Laser alignment of bromoamine at 500 GW/cm²

Treat bromoamine (SMILES NBr) as a rigid rotor with polarizabilities 6.49, 4.48 and 4.46 Å³ along its principal axes of inertia a, b and c (B3LYP/def2-TZVPPD), in a linearly polarized, nonresonant laser. With no angular momentum about the polarization, a state is a function of the polarization's direction n = (x, y, z) in that frame. In GHz, with L = −i n×∇ on the unit sphere, rounded rotational constants, a coupling of 0.3163 per Å³·GW/cm² and an isotropic shift dropped,

H = 270.1 L_x² + 9.902 L_y² + 9.754 L_z² − 321x² − 3y².

Ignoring nuclear spin, bound the ground level E, the distance δ to the lowest level that is odd under n → −n, and the alignment ⟨x²⟩. All claims are about this model, not about experiment.

Bounds, including derived ones, are rounded outwards (lower ones down, upper ones up). Percentages come from the printed numbers.

Write X = x², Y = y² and Z = z², so that X + Y + Z = 1. Since ‖(iL_x − w·yz)ψ‖² ≥ 0, L_x² ≥ w(Z − Y) − w²YZ for any real w, and cyclically for the other axes. The choices w = (0, 5.12, −5.13) give

270.1 L_x² ≥ 0,
9.902 L_y² ≥ 50.69824(X − Z) − 259.5749888ZX,
9.754 L_z² ≥ −50.03802(Y − X) − 256.6950426XY,

so H ≥ U ≈ −220.264X − 53.038Y − 50.698Z − 259.575ZX − 256.695XY. A quadratic on a triangle is lowest at a corner, or at a stationary point of an edge or of the inside. The corners give −220.264, −53.038 and −50.698, and the stationary points −228.067 at (0.827, 0, 0.173) and −228.060 at (0.826, 0.174, 0). Hence E ≥ −228.07, where the potential alone gives −321.

The table shows what each square is worth, with the other w's optimized again. If the w's add to zero, U is the local energy of the exponential of a quadratic form, as in Barta's method. Slack is the distance to the best upper bound below, −219.33773416, relative to the zero-point energy 102.

choice | bound | slack
all three free | −228.07 | 8.6%
sum zero: (0.002, 5.1, −5.102) | −228.10 | 8.6%
without 270.1 L_x² | −228.07 | 8.6%
without 9.902 L_y² | −253.8 | 34%
without 9.754 L_z² | −253.3 | 33%

Here the third free parameter gains almost nothing over Barta's form.

From above, |x|⁴ has ⟨x²⟩ = 9/11 and energy 19.656·16/7 − 321·9/11 − 3/11, so E ≤ −217.98, too high by 1.3% of the zero-point energy. To converge, keep the spherical harmonics of one parity up to degree J (Ritz's upper bound), and among the rest replace the potential by −321. That lowers H and leaves only degree J + 2 coupled, while higher degrees lie above 9.754(J + 4)(J + 5) − 321.

J (even, odd) | E | odd level | δ | time
0, 1 | [−308, −108] | [−274, −173] | [−166, 135] | 10 ms
2, 3 | [−239, −204] | [−222.7, −215.1] | [−19, 24] | 10 ms
4, 5 | [−219.8, −218.4] | [−219.30, −219.11] | [−0.9, 0.7] | 10 ms
6, 7 | [−219.342, −219.321] | [−219.2450, −219.2430] | [0.076, 0.099] | 20 ms
8, 9 | [−219.33776, −219.33761] | [−219.2446190, −219.2446100] | [0.09299, 0.09315] | 30 ms
10, 11 | [−219.33773467, −219.33773416] | [−219.24461797, −219.24461791] | [0.0931161, 0.0931168] | 40 ms

This passes the three squares at J = 4. Without the laser δ would be 19.656, so it is now 0.0047 of that. E is concave in the coefficient 321 of −x², with slope −⟨x²⟩. It is at least −216.8705 at 318 and −221.8077 at 324, and at most −219.3377 midway. So (−216.8705 + 219.3377)/3 ≤ ⟨x²⟩ ≤ (−219.3377 + 221.8077)/3, and the a axis of bromoamine has 0.82240 ≤ ⟨x²⟩ ≤ 0.82334. The last Ritz state has means (0.823, 0.089, 0.089) for (X, Y, Z), uncertified.

Gaps and ratios use the printed bounds unless stated. Intermediate decimals and uncertified values are each rounded from full precision.